Testing a 2-RDM bound against second-order perturbation theory: 8 electrons in 6 orbitals of the molecule NC1=NCC1

The molecule C₃H₆N₂ (SMILES NC1=NCC1, with its heavy atoms numbered from the left). Bond lengths in Å: C2–N3 1.29; N1–H7 1.01. We keep 8 electrons in 6 localized RHF/6-31G orbitals, and freeze the other 30. Filled in the mean field: 1 = σ(N1–H7), 2 = sp(N3), 3 = p(N1), 4 = π(C2–N3). Empty: 5 = π*(C2–N3), 6 = σ*(N1–H7).

H = Σ h_pq E_pq + ½ Σ (pq|rs)(E_pq E_rs − δ_qr E_ps), where E_pq = a_p†a_q + b_p†b_q, and a and b annihilate up and down electrons. Our bounds are for this finite model, defined by these rounded integrals, with h_pq = h_qp, (pq|rs) = (qp|rs) = (rs|pq) and all others zero. Repulsion integrals under 5 were replaced by their mean field. All energies are in millihartree.
h11 = −3496, h22 = −3052, h33 = −3046, h44 = −2835, h55 = −2544, h66 = −2384, h12 = 21, h13 = −64, h14 = 2, h15 = −21, h16 = −333, h23 = 1, h24 = 1, h26 = −5, h34 = −40, h35 = 86, h36 = −32, h45 = 138, h56 = 11
(11|11) = 764, (11|22) = 203, (11|33) = 534, (11|44) = 232, (11|55) = 292, (11|66) = 680, (22|22) = 762, (22|33) = 211, (22|44) = 491, (22|55) = 431, (22|66) = 198, (33|33) = 628, (33|44) = 259, (33|55) = 338, (33|66) = 488, (44|44) = 503, (44|55) = 476, (44|66) = 221, (55|55) = 512, (55|66) = 275, (66|66) = 669
(13|13) = 44, (15|15) = 7, (16|16) = 169, (24|24) = 46, (25|25) = 36, (34|34) = 10, (35|35) = 51, (36|36) = 23, (45|45) = 140
(11|12) = −7, (11|13) = 8, (11|15) = 12, (11|16) = 54, (11|26) = −10, (11|34) = 6, (11|35) = −90, (11|36) = 14, (11|45) = 40, (22|16) = 5, (22|26) = 20, (22|34) = −34, (22|35) = 55, (22|45) = −157, (33|12) = −6, (33|13) = 24, (33|16) = 129, (33|26) = −6, (33|34) = 11, (33|35) = −102, (33|36) = 10, (33|45) = 56, (44|13) = −5, (44|16) = 19, (44|26) = 9, (44|34) = −8, (44|35) = 58, (44|45) = −54, (55|16) = 44, (55|26) = 6, (55|34) = 10, (55|35) = 44, (55|45) = 16, (66|12) = −5, (66|13) = 5, (66|15) = 10, (66|26) = −10, (66|34) = 5, (66|35) = −80, (66|36) = 12, (66|45) = 35
(13|15) = −15, (13|16) = 7, (13|35) = −9, (13|36) = 26, (13|56) = −10, (15|36) = −9, (16|35) = −35, (16|45) = 15, (23|24) = −9, (23|25) = 8, (24|25) = −39, (26|45) = −7, (34|45) = 35, (35|36) = −5, (35|45) = −6, (36|56) = −8

To see why a bound on the energy E of the lowest singlet is loose, we weaken the correlation. Let F = Σ ε_p n_p, where ε is the diagonal of the Fock matrix, and replace H by F + λ(H − F). Does the bound get the energy right to second order in λ, and which conditions make it do so? The variational 2-RDM (two-electron reduced density matrix) lower bound, or bootstrap, is a semidefinite program. Its unknowns are the one- and two-body moments (expectation values), and it minimizes ⟨H⟩ under conditions that the true state meets. The moments that it finds, the minimizer, need not be those of any state. They can be taken real, and averaged over spin rotations. We start with the sum rules ⟨N⟩ = 8, ⟨E_pq N⟩ = 8⟨E_pq⟩ and ⟨S²⟩ = 0, and with ⟨O†O⟩ ≥ 0 for every O that removes two electrons (the P condition), adds two (Q) or moves one (G). At each step we try further conditions, shortlist them by their results, and from that list keep the cheapest that gains at least two thirds as much as the best, as λ → 0 when we aim at weak coupling and otherwise at λ = 1. But if we aim at weak coupling and some get the second order right, we keep the cheapest of those.

For orbital 1, say, α1 = a1†a1, β1 = b1†b1, α1′ = 1 − α1, n1 = E11, m1 = 2 − n1, S1 is its spin, and z1, s1 and d1 project on zero, single and double occupation. A configuration lists the number of electrons in each orbital. The upper bound comes from a trial state, here the lowest singlet eigenvector, at −14725.098. Its main configurations, with their weights rounded down, are 222200 95.9%, 222020 2.7%, 022202 0.71%, 121211 0.12%, 220220 0.11%, 222110 0.11%. Numbers are computed in floating point unless they are called proved. Proved bounds are rounded outwards. Unproved energies and gains can be off by 1 in their last digit, as we round them so that they add up. Working uses the printed numbers, an expectation value given without working uses the unrounded moments, and a 0 may be a small number rounded.

The ε_p = h_pp + Σ_i [2(pp|ii) − (pi|pi)], summed over filled i, are −838, −526, −464, −424, 296 and 598. The mean-field determinant has ⟨H⟩ = −14681.
Second-order perturbation theory lowers the energy by λ² times the sum over excitations of a squared matrix element divided by the rise in F. That is 140²/1440 ≈ 13.61 for 44→55, 169²/2872 ≈ 9.94 for 11→66, 4(9² − (−9)·(−35) + 35²)/2196 ≈ 1.81 for 13→56, 51²/1520 ≈ 1.71 for 33→55, 36²/1644 ≈ 0.79 for 22→55, 4·15²/2156 ≈ 0.42 for 14→56, 23²/2124 ≈ 0.25 for 33→66, 4·7²/1844 ≈ 0.11 for 24→56 and 0.12 for the rest, which add up to 28.76.

At λ = 1, ½ and ¼, the lowest singlet's energy less the determinant's, divided by λ², is −44.098, −34.557 and −31.342. The gaps that P, Q and G leave, divided by λ², are 0.907, 0.489 and 0.456. Their limit as λ → 0 comes from another semidefinite program, for the first- and second-order changes in the moments, and is 0.471. It isn't zero, so P, Q and G get even the second-order energy wrong.

Step 1. We aim at weak coupling, and look at λ = ¼, with the lowest eigenvector there as the trial state. We show a few of the moments, rounded, in units of 10⁻⁶. We mostly pick ones that differ a lot from the trial state's, or that a test below depends on.
moment | meaning | trial state | minimizer
z3 | p(N1) empty | 81 | 103
m1m3 | holes in σ(N1–H7) times holes in p(N1) | 57 | 137
n5n6 | electrons in π*(C2–N3) times electrons in σ*(N1–H7) | 76 | 222
S1·S5 | spin correlation of σ(N1–H7) and π*(C2–N3) | 11 | 38
S3·S6 | spin correlation of p(N1) and σ*(N1–H7) | 11 | 28
E53² | a pair from p(N1) to π*(C2–N3) | −16874 | −18509
E63² | a pair from p(N1) to σ*(N1–H7) | −5701 | −7876
Against the trial state, the minimizer changes the terms of H that move no electrons by +0.029. Among the others, it saves most on moving a pair from p(N1) to π*(C2–N3) (−0.021), then a pair from p(N1) to σ*(N1–H7) (−0.013), then a pair from σ(N1–H7) to σ*(N1–H7) (−0.012).

To leading order, a double excitation's probability is the square of its amplitude, the moment that moves two electrons from given filled to given empty spin orbitals. So the sum of those squares, divided by half the number of excited electrons, should be at most 1 to that order. It is 0.998 in the trial state and 1.017 in the minimizer, which gets more amplitude than it pays for in excited electrons.

To find the numbered tests, we scan thousands of simple inequalities at the minimizer, and pick a few that it breaks, favouring short ones with a large estimated gain.

Erdahl's T2 condition is ⟨O†O + OO†⟩ ≥ 0 for any sum O of products of a creator followed by two annihilators. The three-body terms cancel.
(1) This tests the amplitude for moving a pair from σ(N1–H7) to p(N1) with the T2 operators u = b3†a3a5, v = b3†a1a6 and w = b1†a3a6, writing (u,v) for ⟨u†v + vu†⟩.
(u,u) = ⟨α3β3′α5 + α3′β3α5′⟩ = ⟨½ m3 − z3 + ⅔ S3·S5⟩ = ½(241) − 103 + ⅔(−29) ≈ −1.8, which is already impossible
(v,v) = ⟨α1β3′α6 + α1′β3α6′⟩ = ⟨½ m1 − ¼ m1m3 − ¼ m1n6 + ¼ m3n6 + ⅓ S1·S3 + ⅓ S1·S6 + ⅓ S3·S6⟩ = ½(587) − ¼(137) − ¼(1115) + ¼(181) + ⅓(−27) + ⅓(−45) + ⅓(28) ≈ 11.1
(w,w) = ⟨β1′α3α6 + β1α3′α6′⟩ = ⟨½ m3 − ¼ m1m3 + ¼ m1n6 − ¼ m3n6 + ⅓ S1·S3 + ⅓ S1·S6 + ⅓ S3·S6⟩ = ½(241) − ¼(137) + ¼(1115) − ¼(181) + ⅓(−27) + ⅓(−45) + ⅓(28) ≈ 305
(u,v) = ⟨a1†a6†a5a3⟩ = ⟨⅙ E13E65 − ⅙ E63E15⟩ = ⅙(10) − ⅙(9) ≈ 0.2
(u,w) = ⟨−a6†b3†b1a5⟩ = ⟨−⅓ E31E65 − ⅙ E61E35⟩ = −⅓(318) − ⅙(−368) ≈ −45
(v,w) = ⟨−a3†b3†b1a1⟩ = ⟨−½ E31²⟩ = −½(157) = −78.5
For O = 4u + 3v + w, (O,O) = 16(−1.8) + 9(11.1) + 305 + 24(0.2) + 8(−45) + 6(−78.5) ≈ −450, which is impossible. The trial state gives 52.

(2) W = S3·S5 − S3·S6 vanishes unless p(N1) has an unpaired electron. If only orbital 5 has one too, W ≥ −¾, and if only 6 has, W ≥ −¼. If both have, W is 0 in the quartet and ±½√3 in the doublets. So, rounding down, W ≥ −⅞ s3.
⟨⅞ s3 + S3·S5 − S3·S6⟩ = ⅞(35) + (−29) − 28 ≈ −26.4, which is impossible. The trial state gives 4.5.

T1 is like T2, but for products of three annihilators. T2′ extends T2 by letting each of its two squares add its own single annihilators, on any of the same orbitals, to O. Three sets in braces give the orbitals for each of O's three factors. Doublet or quartet limits O to that spin. We can ask that a few orbitals have a positive reduced density matrix, with only the electron numbers and spins that the other orbitals can complete. Its higher moments are new unknowns, shared with any other condition on those orbitals.
A condition's cost is its number of Lagrange multipliers: one for an equation or inequality, and r(r + 1)/2 for each spin block with r rows, which makes 2034 for P, Q and G.
Several candidates are chosen in advance, with each factor on all the filled or all the empty orbitals. They include two blocks of T2′ that we already expect, together, to get the second order right. To search for good orbitals for another condition, we estimate the gains of many choices at the λ that we look at, solve with up to three of the most promising, and list the best at that λ. Other candidates may just take the orbitals of a numbered test. In all we solve with 17 conditions, and list 12.
condition | cost | gap/λ² at 1 | at ½ | at ¼ | as λ → 0
(1) with any coefficients | 6 | 0.892 | 0.315 | 0.197 | 0.153
(2) for every choice of orbitals | 120 | 0.881 | 0.443 | 0.398 | 0.401
T1 on {1,2,3,4}{5,6}{5,6} | 146 | 0.907 | 0.486 | 0.446 | 0.454
T2 on {1,2,3,4}†{5,6}{5,6} | 146 | 0.907 | 0.489 | 0.456 | 0.471
quartet T1 | 210 | 0.907 | 0.489 | 0.456 | 0.471
T2′ on {1,2,3,4}†{5,6}{5,6} | 416 | 0.768 | 0.250 | 0.142 | 0.092
density matrix of {1,3,5,6} | 507 | 0.169 | 0.024 | 0.005 | 0.000
T1 on {1,2,3,4}{1,2,3,4}{5,6} | 606 | 0.845 | 0.453 | 0.406 | 0.409
T2′ on {5,6}†{1,2,3,4}{1,2,3,4} | 1068 | 0.836 | 0.311 | 0.151 | 0.041
T2 on {1,3,4,5}†{3,5}{1,3,6} | 1200 | 0.639 | 0.169 | 0.108 | 0.095
T2′ on {1,3,6}†{1,3,5}{1,3,6} | 1446 | 0.541 | 0.088 | 0.037 | 0.028
T2′ on {1,2,3,4}†{5,6}{5,6} plus T2′ on {5,6}†{1,2,3,4}{1,2,3,4} | 1484 | 0.768 | 0.228 | 0.095 | 0.000
The cheapest that gets the second order right, to these digits, is the density matrix of {1,3,5,6}. We keep the density matrix of {1,3,5,6}.

Step 2. We aim at full strength, and look at λ = 1. The unit is now 10⁻⁵.
moment | meaning | trial state | minimizer
z2 | sp(N3) empty | 52 | 53
m1m2 | holes in σ(N1–H7) times holes in sp(N3) | 2 | 50
m2n6 | holes in sp(N3) times electrons in σ*(N1–H7) | 10 | 76
S2·S6 | spin correlation of sp(N3) and σ*(N1–H7) | −6 | −19
E54² | a pair from π(C2–N3) to π*(C2–N3) | −32505 | −32587
Against the trial state, the minimizer changes the terms of H that move no electrons by +0.451. Among the others, it saves most on moving a pair from π(C2–N3) to π*(C2–N3) (−0.114), then two electrons from σ(N1–H7) and p(N1) to π*(C2–N3) and σ*(N1–H7) (−0.104), then a pair from σ(N1–H7) to σ*(N1–H7) (−0.079).

(3) An odd number of electrons in σ*(N1–H7) leaves a net spin. With Y = n6 − 1 and T = 2 S2 + S6, Y + 2Tz is odd, so its square is at least 1, and averaging over rotations gives 3Y² + 4T² ≥ 3.
⟨Y²⟩ = ⟨1 − n6 + 2 d6⟩ = 100000 − 1729 + 2(767) = 99805
⟨T²⟩ = ⟨3 s2 + ¾ s6 + 4 S2·S6⟩ = 3(13) + ¾(194) + 4(−19) = 108.5
⟨3Y² + 4T² − 3⟩ = 3(99805) + 4(108.5) − 300000 = −151, which is impossible. The trial state gives 0.6.

We solve with 9 conditions, and list 7.
condition | cost | gap/λ² at 1 | at ½ | at ¼ | as λ → 0
(3) for every choice of orbitals | 30 | 0.166 | 0.024 | 0.005 | 0.000
T2′ on {1,2,3,4}†{5,6}{5,6} | 416 | 0.169 | 0.024 | 0.005 | 0.000
density matrix of {1,2,3,6} | 507 | 0.141 | 0.020 | 0.004 | 0.000
T2 on {5,6}†{1,2,3,4}{5,6} | 664 | 0.169 | 0.024 | 0.005 | 0.000
T2′ on {5,6}†{1,2,3,4}{1,2,3,4} | 1068 | 0.169 | 0.024 | 0.005 | 0.000
quartet T2 on {1,2,3,4,5,6}†{1,4,5,6}{2,4,5,6} | 1830 | 0.124 | 0.020 | 0.004 | 0.000
all of T1 | 2695 | 0.138 | 0.022 | 0.005 | 0.000
We keep quartet T2 on {1,2,3,4,5,6}†{1,4,5,6}{2,4,5,6}.

At λ = 1 the gap is now 0.124, and the error in the second-order energy has gone from 0.471 to 0.000. Leaving out each addition in turn would lose 0.359 and 0.045 at λ = 1. For comparison, P, Q and G would leave 0.356 with all of T1 at a cost of 2695, or 0.007 with all of T2′ at a cost of 30201.

For the conditions that we kept, the Lagrange multipliers write H as a constant plus terms with nonnegative expectation values (a sum-of-squares certificate, too long to print). Rounding them and the trial state, checking in exact arithmetic and rounding the result outwards proves −14725.223 ≤ E ≤ −14725.097.
Evaluating the certificate in the trial state shows where the remaining gap is, rounded so as to add up: 0.016 in Q, 0.059 in G, 0.021 in the density matrix of {1,3,5,6} and 0.028 in quartet T2 on {1,2,3,4,5,6}†{1,4,5,6}{2,4,5,6}. The other condition has under 0.001.